Bounds on the pair-binding energy of a seven-site cluster with 11 bonds in the attractive Hubbard model

The seven sites have one orbital each, and the 11 bonds are 1–2–3–4–5–6, 1–4, 1–6, 2–4, 2–5, 2–6 and 4–7. The Hamiltonian is H = −t Σ hᵢⱼ + U Σ nᵢ↑nᵢ↓, where hᵢⱼ = Σσ (c†ᵢσ cⱼσ + h.c.) hops along a bond. Here t = 1 and U = −6, so energies are in units of t.

E(N) is the lowest energy of this finite lattice model with N electrons and any spin. We bound Δ = E(6) + E(4) − 2E(5).

Bounds are rounded outwards (lower ones down, upper ones up). Differences and percentages come from the printed numbers.

The one-electron levels are −3.5741, −0.9053, −0.2053, 0, 0.8595, 1.5189 and 2.3062, so five free electrons leave an open shell, with one in the orbital at −0.2053. Site by site, the frontier orbital is (0.15, −0.27, −0.65, 0.13, 0.15, 0.16, 0.64) at −0.2053.

energy | N = 4 | N = 5 | N = 6 | second difference
free electrons | −8.9588 | −9.1641 | −9.3694 | 0.0000
least interaction energy | −12 | −12 | −18 | −6
best determinant found (upper bounds) | −15.007 | −16.514 | −20.915 | −2.894
Lanczos vector (upper bounds) | −15.789 | −17.295 | −21.889 | −3.088

The Lanczos vectors have spins 0, 1/2 and 0. To prove Δ < 0, a lower bound on E(5) must exceed the mean of its neighbours' upper bounds, −18.839. For each N we minimize ⟨H⟩ over moments for which ⟨A†B⟩ is a positive semidefinite matrix and ⟨A†(Σnᵢ − N)⟩ = 0, averaging over the symmetry (1↔5), and verify the dual solution in interval arithmetic. For N = 5 every multiplet has a member with total Sᶻ = ½, so that is fixed too. At odd N, operators that lead to an impossible sector are set to annihilate the state. Rung 0 draws A and B from 1, cᵢσ, nᵢ, nᵢ↑nᵢ↓, cᵢ↑cᵢ↓ and the spins Sᵢ, and each later rung adds a family, all together with adjoints, spin-rotated images and i ↔ j.

rung | added | most moments | seconds | E(4) ≥ | E(5) ≥ | E(6) ≥ | Δ ≥ | Δ ≤
0 | – | 223 | 0.1 | −20.959 | −21.164 | −27.370 | −13.739 | 4.650
1 | nᵢ↓cᵢ↑ on the 7 sites | 317 | 0.2 | −16.455 | −18.439 | −22.747 | −4.612 | −0.800
2 | c†ⱼ↓cᵢ↑cᵢ↓ on the 11 bonds | 792 | 0.6 | −16.288 | −18.100 | −22.584 | −4.282 | −1.478
3 | nᵢcⱼ↑ on the 11 bonds | 1427 | 2.1 | −15.903 | −17.681 | −22.063 | −3.376 | −2.316
4 | c†ᵢσ cⱼσ′ and cᵢσ cⱼσ′ on the 11 bonds | 1874 | 4.4 | −15.893 | −17.653 | −22.056 | −3.359 | −2.372
5 | c†ₖ↓cᵢ↑cᵢ↓ on the 9 pairs i, k two bonds apart | 2580 | 11 | −15.855 | −17.579 | −21.993 | −3.258 | −2.520
6 | nᵢcₖ↑ on the 9 pairs i, k two bonds apart | 3016 | 23 | −15.834 | −17.511 | −21.969 | −3.213 | −2.656
7 | Sᶻᵢcⱼ↑ + S⁻ᵢcⱼ↓ on the 11 bonds | 4286 | 55 | −15.820 | −17.457 | −21.954 | −3.184 | −2.764

Rung 1 is the first to prove Δ < 0, so no chemical potential makes N = 5 the ground state. Moving one electron between two separate copies that hold 5 each lowers their total energy by 2.764 to 3.184. The last brackets on the three energies are 0.031, 0.162 and 0.065 wide, which makes that on Δ 0.420 wide, or 14% of the trial states' |Δ|.

Rung 5 gives these bounds when it is told less about the sector. With only the mean number fixed, it admits an equal mixture of 4 and 6 electrons, so no list of operators could prove Δ < 0.

rung 5 with | E(4) ≥ | E(5) ≥ | E(6) ≥ | Δ ≥ | Δ ≤
no condition on Sᶻ | −15.855 | −18.954 | −21.993 | −3.258 | 0.230
only ⟨Σnᵢ⟩ = N | −15.857 | −18.959 | −21.998 | −3.265 | 0.240

These are some of the last rung's uncertified moments, with the symmetry-averaged trial states' in brackets.

moment | N = 4 | N = 5 | N = 6
⟨n₁⟩ | 0.346 (0.333) | 0.508 (0.290) | 0.596 (0.551)
⟨n₂⟩ | 0.573 (0.569) | 0.590 (0.610) | 0.602 (0.598)
⟨n₃⟩ | 0.406 (0.400) | 0.666 (0.470) | 1.122 (1.152)
⟨n₄⟩ | 0.964 (0.993) | 0.848 (0.783) | 0.756 (0.720)
⟨n₆⟩ | 0.949 (0.981) | 0.891 (0.978) | 0.906 (0.896)
⟨n₇⟩ | 0.416 (0.391) | 0.990 (1.579) | 1.423 (1.531)
Σ⟨nᵢ↑nᵢ↓⟩ | 1.528 (1.527) | 1.725 (1.692) | 2.523 (2.516)

Around other electron numbers, rung 5 gives:

N | E(N) ≥ | E(N) ≤ | Δ ≥ | trial Δ | Δ ≤
2 | −9.248 | −9.247 | – | – | –
3 | −11.169 | −11.132 | −2.839 | −2.772 | −2.698
4 | −15.855 | −15.789 | 2.830 | 3.151 | 3.283
5 | −17.579 | −17.295 | −3.258 | −3.088 | −2.520
6 | −21.993 | −21.889 | 2.608 | 3.314 | 3.522
7 | −23.591 | −23.169 | −3.549 | −3.376 | −2.532
8 | −27.894 | −27.825 | 2.901 | 3.527 | 3.665
9 | −29.158 | −28.954 | – | – | –